Density-matrix conditions for 5-aminopentadienal in the Hubbard model

The molecule is C₅H₇NO, with the SMILES NC=CC=CC=O. Its seven heavy atoms, numbered in that order, have one π orbital each, and the six bonds are 1–2–…–7. The Hamiltonian is H = −t Σ hᵢⱼ + Σ εᵢnᵢ + U Σ nᵢ↑nᵢ↓, where hᵢⱼ = Σσ (c†ᵢσ cⱼσ + h.c.) hops along a bond. Here t = 1 and U = 3, so energies are in units of t. The site energy εᵢ is −3 on nitrogen 1, −1 on oxygen 7, and 0 elsewhere.

We bound E₀, the lowest energy of this finite lattice model with eight π electrons and any spin, by minimizing ⟨H⟩ under conditions that every two-electron density matrix obeys. The dual solutions are verified in interval arithmetic.

Bounds are rounded outwards (lower ones down, upper ones up). Gaps, gains and their percentages come from the printed numbers.

The Hückel levels are −3.333, −1.932, −1.435, −0.611, 0.333, 1.191 and 1.787, so eight free electrons close a shell below a gap of 0.944. The best determinant found, which breaks spin symmetry with |n↑ − n↓| up to 0.72, gives E₀ ≤ −7.4061 and a Lanczos vector of spin 0 over 1225 determinants gives E₀ ≤ −8.1123, a correlation energy of 0.7062.

Averaged over spin rotations, the one- and two-electron density matrices have 665 distinct entries, which fix ⟨H⟩ and are tied by ⟨Σnᵢ⟩ = 8 and ⟨c†c(Σnᵢ − 8)⟩ = 0. Condition D asks for ⟨A†A⟩ ≥ 0 for every combination A of products cc, which gives blocks of 28 singlet and 21 triplet pairs. Alone, it lets all 28 electron pairs take the ground state of two electrons with the one-body terms divided by 7. That energy is at least −0.7529 for a singlet and −0.7523 for a triplet, so E₀ ≥ 28×(−0.7529) = −21.0812. This puts 4.58 electrons in one orbital.

Q does the same for c†c†, and G for c†c less a constant, with 49 charge and 49 spin operators. T1 and T2 ask for ⟨A†A + AA†⟩ ≥ 0 with A made of ccc or of c†cc, in which three-electron terms cancel; T2 has 343 spin-½ and 147 spin-3/2 operators.

conditions | largest block | seconds | E₀ ≥ | gap/correlation energy
DQ | 28 | 0.7 | −9.059 | 134%
DG | 49 | 1.3 | −8.342 | 33%
DQG | 49 | 1.4 | −8.2183 | 15%
DQG + T1 | 112 | 3.6 | −8.1400 | 3.9%
DQG + T2 terms within a bond | 49 | 1.6 | −8.2183 | 15%
DQG + T2 terms on any two atoms | 133 | 2.8 | −8.1625 | 7.1%
DQG + T1 + T2 | 343 | 35 | −8.1215 | 1.3%

The optima found violate the missing conditions by these lowest eigenvalues, for A with a unit vector of coefficients over distinct products of spin orbitals.

optimum | Q (singlet, triplet) | G (charge, spin) | T1 (spin ½, 3/2) | T2 (spin ½, 3/2)
D | −3.0, −3.0 | −12, −14 | −3.0, −3.0 | −14, −14
DQ | imposed | −0.33, −0.33 | −0.11, −0.063 | −0.41, −0.33
DG | −0.071, −0.019 | imposed | −0.070, −0.026 | −0.086, −0.043
DQG | imposed | imposed | −0.021, −0.016 | −0.033, −0.024
DQG + T1 | imposed | imposed | imposed | −0.0056, −0.0056

A most violated T2 operator at the DQG optimum has 2%, 39% and 59% of its weight on one, two and three atoms. Of the 0.0968 that T1 and T2 gain together, T1 alone brings 81% and T2 within bonds 0%. Taking one block out of DQG lowers its unrounded bound by 0.136 for G's spin block, 0.094 for Q's singlets, 0.068 for G's charge block, 0.036 for D's singlets and 0.002 for Q's triplets, and by under 0.001 for D's triplets. Some of the uncertified optimal moments compare with the trial state's as follows.

moment | DQ | DQG | all five | trial state
⟨n₁⟩ | 1.866 | 1.883 | 1.885 | 1.888
⟨n₂⟩ | 0.991 | 0.992 | 0.995 | 0.996
⟨n₃⟩ | 1.041 | 1.040 | 1.050 | 1.051
⟨n₄⟩ | 0.990 | 0.988 | 0.991 | 0.990
⟨n₅⟩ | 1.021 | 1.010 | 1.007 | 1.007
⟨n₁↑n₁↓⟩ | 0.866 | 0.883 | 0.886 | 0.889
⟨n₂↑n₂↓⟩ | 0.085 | 0.122 | 0.128 | 0.129
⟨n₃↑n₃↓⟩ | 0.104 | 0.154 | 0.166 | 0.167
⟨n₄↑n₄↓⟩ | 0.081 | 0.118 | 0.130 | 0.131
⟨n₅↑n₅↓⟩ | 0.095 | 0.128 | 0.138 | 0.139
⟨h₁₂⟩ | 0.692 | 0.660 | 0.653 | 0.649
⟨h₂₃⟩ | 1.440 | 1.348 | 1.398 | 1.410
⟨h₃₄⟩ | 0.833 | 0.932 | 0.874 | 0.859
⟨h₄₅⟩ | 1.395 | 1.264 | 1.330 | 1.343
⟨h₅₆⟩ | 0.798 | 0.918 | 0.857 | 0.841
⟨S₁·S₂⟩ | −0.083 | −0.037 | −0.038 | −0.037
⟨S₂·S₃⟩ | −0.735 | −0.406 | −0.417 | −0.423
⟨S₃·S₄⟩ | −0.262 | −0.206 | −0.167 | −0.159
⟨S₄·S₅⟩ | −0.689 | −0.366 | −0.390 | −0.395
natural occupation 3 | 1.875 | 1.855 | 1.858 | 1.858
natural occupation 4 | 1.871 | 1.719 | 1.749 | 1.758
natural occupation 5 | 0.134 | 0.288 | 0.255 | 0.244
natural occupation 6 | 0.126 | 0.143 | 0.143 | 0.142

As the electron number N varies, the first three rungs give these lower bounds.

N | best determinant | trial spin | E₀ ≤ | DQ | DG | DQG | last gap/correlation energy
6 | −8.897 | 0 | −9.589 | −10.407 | −9.761 | −9.688 | 14%
7 | −8.458 | 1/2 | −9.087 | −10.072 | −9.408 | −9.263 | 28%
8 | −7.4061 | 0 | −8.1123 | −9.059 | −8.342 | −8.2183 | 15%
9 | −5.460 | 1/2 | −6.003 | −6.741 | −6.482 | −6.153 | 28%
10 | −2.918 | 0 | −3.450 | −3.892 | −3.958 | −3.504 | 10%